The valence population of S in carbon monosulfide from energy bounds alone

Carbon monosulfide, CS, has a bond of 1.53 Å, with z pointing from C to S. Ĥ is the Coulomb Hamiltonian of 10 electrons (12 more are frozen) in 8 orbitals: 5σ² 6σ² 7σ² 2π⁴ of Hartree–Fock (RHF) in cc-pVTZ, and the 3 virtual combinations closest to the STO-3G space. Its rounded integrals define a finite-basis problem, not the continuum one. Energies are in mEh, with totals counted from E(RHF) = −435.353 Eh. The Fock levels are 5σ −1102 (59% on S), 6σ −691 (67% on S), 7σ −469 (78% on C), 2π −463 (72% on S), 3π 158 (72% on C) and 8σ 597 (52% on S). Percentages are uncertified weights of orbitals on atoms and, below, of vectors in excitations i → a of the RHF determinant (only the largest are listed).

ψ is the lowest of 328 ¹A₁ states (in C₂v), and A is the valence population of S, the number of electrons in its atomic orbitals. Operators are projected on these states. Atomic orbitals are the valence STO-3G functions, projected on the active orbitals and Löwdin-orthogonalized. Enclose ⟨A⟩ in ψ from the concavity of the lowest energy of Ĥ + λA, using a sharp floor under the second level and these trial states, found anew at each λ in fixed orbitals: configuration interaction truncated by excitation rank. Bounds are rounded outwards. Widths are taken from the printed bounds; other table entries, intermediate steps and diagnostics use unrounded values.

As exceptions, the worked example's bounds on ⟨A⟩, its δ, each λ* and ratios quoted in the text come from the printed numbers. The Ritz bound U is rounded up, and Temple's L down.

Shell by shell, RHF gives 2×0.5860 (5σ) + 2×0.6685 (6σ) + 2×0.2224 (7σ) + 4×0.7204 (2π) ≈ 5.835. A's spectrum lies between A₋ = 2 and A₊ = 8. With ψ as a trial state, the lowest ¹A₁ level of Ĥ + λ(A − 5.84) obeys E₀(λ) ≤ E₀(0) + λ(⟨A⟩ − 5.84). So ⟨A⟩ is enclosed by a Ritz bound U ≥ E₀(0) and Temple's L = E − σ²/(β − E) ≤ E₀(±λ), where E and σ are a trial state's mean energy and spread. β is the second level (at λ = 0, 90% 2π → 3π) rounded down, and is proved by an untimed Cholesky factorization after lifting the lowest state. λ is in mEh.

CISDTQ (251 functions) has U = −97.36. At λ = 100, L = −116.972 − 31.693²/(161 + 116.972) ≈ −120.59, so ⟨A⟩ ≥ 5.84 + (−120.59 + 97.36)/100 ≈ 5.60. At λ = −100, L = −97.996 − 43.666²/(188 + 97.996) ≈ −104.67, so ⟨A⟩ ≤ 5.84 + (−97.36 + 104.67)/100 ≈ 5.92.
λ | E | σ | β | L | ⟨A⟩
−500 | −293.94 | 29.3 | 99 | −296.14 | ≤ 6.24
−200 | −118.72 | 40.4 | 181 | −124.17 | ≤ 5.98
−100 | −98.00 | 43.7 | 188 | −104.67 | ≤ 5.92
−50 | −95.15 | 42.8 | 186 | −101.66 | ≤ 5.93
−20 | −95.87 | 41.4 | 184 | −101.99 | ≤ 6.08
0 | −97.36 | 40.1 | 181 | −103.15 | –
20 | −99.67 | 38.7 | 178 | −105.05 | ≥ 5.45
50 | −104.64 | 36.1 | 173 | −109.35 | ≥ 5.60
100 | −116.97 | 31.7 | 161 | −120.59 | ≥ 5.60
200 | −156.68 | 28.0 | 124 | −159.48 | ≥ 5.52
500 | −394.80 | 60.8 | −100 | −407.34 | ≥ 5.22

Summed over excited states, the uncertified curvature −E₀″(0) is χ = 2×0.446²/427 (71% 2π → 3π) + 2×0.237²/723 (38% 7σ → 8σ) + 2×0.260²/889 (52% 7σ 2π → 3π 8σ) + 2×0.273²/1177 (23% 6σ 2π → 3π 8σ) + … ≈ 0.00202. If the uncertainty δ = U − L(0) = 5.79 and χ stayed constant, ±λ would give a width of 2δ/λ + χλ, which is least, 0.31, at λ* = √(11.58/0.00202) ≈ 76. Of the actual 0.32, rounding aside, about 66% comes from curvature, 31% from the errors of L and the rest from the error of U.

For each trial space, trying round λ in a range set by λ*, the excitation gap and A's spread, and with the width in units of 0.0888, the distance from RHF's 5.8355 to the uncertified true 5.7467:
trial | dimension | ms each | δ | λ* | best λ tried | lower | upper | width
RHF | 1 | <0.1 | 770 | 870 | ±200 | A₋ | A₊ | 68
CISD | 44 | 0.2 | 76 | 270 | 200, −500 | 5.0 | 6.4 | 16
CISDT | 127 | 0.5 | 39 | 200 | ±200 | 5.28 | 6.05 | 8.7
CISDTQ | 251 | 2 | 5.8 | 76 | ±100 | 5.60 | 5.92 | 3.6
CISDTQ5 | 309 | 2 | 0.28 | 17 | ±20 | 5.710 | 5.780 | 0.79

From CISDTQ to CISDTQ5, δ shrinks 21-fold and the width 4.6-fold. The RHF value, 5.8355, is first excluded by CISDTQ5, and that proves that correlation in this space lowers ⟨A⟩ by 0.055 to 0.126. The net charge on S, 6 − ⟨A⟩, lies in [0.220, 0.290]. Of the uncertified shift, −0.0888, changes of occupation (chiefly 6σ −0.019, 7σ −0.031, 2π −0.104, 3π +0.136 and 8σ +0.027) supply −0.0475. The other −0.0413 is off-diagonal, A_pq times the density matrix, with its largest terms from 2π–3π (4×0.449×(−0.0481) ≈ −0.086), 7σ–8σ (2×0.246×0.0474 ≈ 0.023) and 5σ–8σ (2×0.401×0.0165 ≈ 0.013).

Varying C–S, with new orbitals but λ kept near its best value above, CISDTQ5 gives:
C–S | RHF value | β − U | δ | λ | lower | upper
1.30 Å | 5.56 | 388 | 0.17 | ±10 | 5.480 | 5.535
1.53 Å | 5.835 | 279 | 0.28 | ±20 | 5.710 | 5.780
1.80 Å | 6.062 | 182 | 0.99 | ±20 | 5.86 | 6.01
2.10 Å | 6.218 | 107 | 4.4 | 50, −100 | 5.92 | 6.20
2.40 Å | 6.258 | 54 | 3.8 | 100, −50 | 5.97 | 6.21

So ⟨A⟩ rises at each step up to 1.80 Å.